10 repelling beads joined by 13 springs into two beads bridged by strands of 1, 2, 2, 3 and 5 springs

Classical beads a to j move in three dimensions. Each of the springs ab, af, bc, bd, be, bj, cd, ce, cf, cg, gh, hi, ij has the energy r²/2, and each of the 45 pairs of beads adds 1/r², r being their distance. Springs can cross. Enclose the lowest energy E₀.

Bounds are rounded outwards (lower ones down, upper ones up), the best c down, and energies in other dimensions up. Unless stated otherwise, gaps come from the printed bounds.

For any w > 0, 1/r² ≥ m(w) − wr²/2 with m = √(2w), and equality at w = 2/r⁴. Giving each pair a weight w leaves Σ m(w) plus a quadratic form in the positions, with the matrix Ω = L − L(w), where L is the springs' graph Laplacian and L(w) that of the weights. So Ω ⪰ 0 proves E₀ ≥ Σ m(w).

Equal weights. The degrees are 2, 5, 5, 2, 2, 2, 2, 2, 2, 2, and det(λ − L) = λ(λ − 2)(λ⁴ − 10λ³ + 30λ² − 32λ + 10)(λ⁴ − 14λ³ + 66λ² − 124λ + 76). Its lowest nonzero root, 0.5372, must cover the eigenvalue 10w of L(w), so w = 0.05372 and E₀ ≥ 14.75.

Paths. There are 13, 19, 11, 2 pairs at graph distances D = 1, 2, 3, 4. Try w = c/D⁴. By Cauchy–Schwarz a pair's r² is at most D times the sum of r² along a shortest path, so it loads each spring there by c/D³, shared equally among such paths. The loads, divided by c, are
bj cg: 1 + 5/8 + (11/2)/27 + 1/64 = 1.8443
ab cf: 1 + 4/8 + 2/27 + 1/64 = 1.5897
bc: 1 + 3/8 + (5/2)/27 + (2/3)/64 = 1.478
gh ij: 1 + 2/8 + (9/2)/27 + 1/64 = 1.4323
bd be cd ce: 1 + (5/2)/8 + 1/27 = 1.3495
hi: 1 + 2/8 + (3/2)/27 + (2/3)/64 = 1.316
af: 1 + 1/8 + 1/27 + (2/3)/64 = 1.1725
Loads up to 1 keep Ω ⪰ 0, so c ≈ 0.5422. The unrounded c gives m ≈ 1.0413, 0.2603, 0.1157, 0.0651 and E₀ ≥ 19.88. Testing Ω directly allows c = 0.6736, for 22.16.

Free weights. E is convex in the Gram matrix of the beads, so its minimum in 9 dimensions is easy to find, and its unrounded distances give the best w, here rounded down.
pairs | D | r | w | m | r in 3D
ab cf | 1 | 1.429 | 0.48 | 0.9798 | 1.44
af | 1 | 1.280 | 0.743 | 1.2190 | 1.29
bc | 1 | 1.272 | 0.764 | 1.2361 | 1.28
bd be cd ce | 1 | 1.322 | 0.654 | 1.1437 | 1.31
bj cg | 1 | 1.502 | 0.393 | 0.8866 | 1.51
gh ij | 1 | 1.346 | 0.608 | 1.1027 | 1.35
hi | 1 | 1.323 | 0.653 | 1.1428 | 1.33
ac bf | 2 | 1.916 | 0.148 | 0.5441 | 1.93
ad ae df ef | 2 | 2.158 | 0.0922 | 0.4294 | 1.96
aj fg | 2 | 2.570 | 0.0458 | 0.3027 | 2.88
bg cj | 2 | 2.340 | 0.0667 | 0.3652 | 2.36
bi ch | 2 | 2.566 | 0.0461 | 0.3036 | 2.57
de | 2 | 1.848 | 0.171 | 0.5848 | 2.29
dg dj eg ej | 2 | 2.387 | 0.0615 | 0.3507 | 2.19
gi hj | 2 | 2.272 | 0.075 | 0.3873 | 2.29
ag fj | 3 | 3.138 | 0.0206 | 0.2030 | 3.41
ai fh | 3 | 3.603 | 0.0118 | 0.1536 | 4.01
bh ci | 3 | 2.875 | 0.0292 | 0.2417 | 2.88
dh di eh ei | 3 | 3.170 | 0.0197 | 0.1985 | 2.88
gj | 3 | 2.532 | 0.0486 | 0.3118 | 2.58
ah fi | 4 | 3.831 | 0.00928 | 0.1362 | 4.22
Ω has the diagonal 0.357, 1.765, 1.765, 0.174, 0.174, 0.357, 0.619, 0.528, 0.528, 0.619, and exact elimination finds only the positive pivots 0.357, 1.01, 1.70, 0.02, 0.006, 0.003, 0.123, 0.007, 0.007. So E₀ ≥ 24.19. Weights of 14 digits (<0.01 s) give 24.21, and with the best of 150 descents in 3D,
24.21 ≤ E₀ ≤ 24.38.

Relative to the upper bound, the gap is 39% with equal weights, 18% with paths, 9.1% with the best c and 0.70% with free weights. The relaxed optimum spans 4 dimensions (numerically), with Σx² = 15.9, 5.71, 2.93, 1.71 along its principal axes. The trial has Σx² = 18.6, 5.87, 2.62. Of the gap, from unrounded values, 0.2% is the quadratic form Ω, and the tangents lose 99.8%, led by the rows of de (34.4%), ad (19.6%) and dg (13.1%). The best energies found in 1D (43.36) and in 2D (26.09) obey the same bound.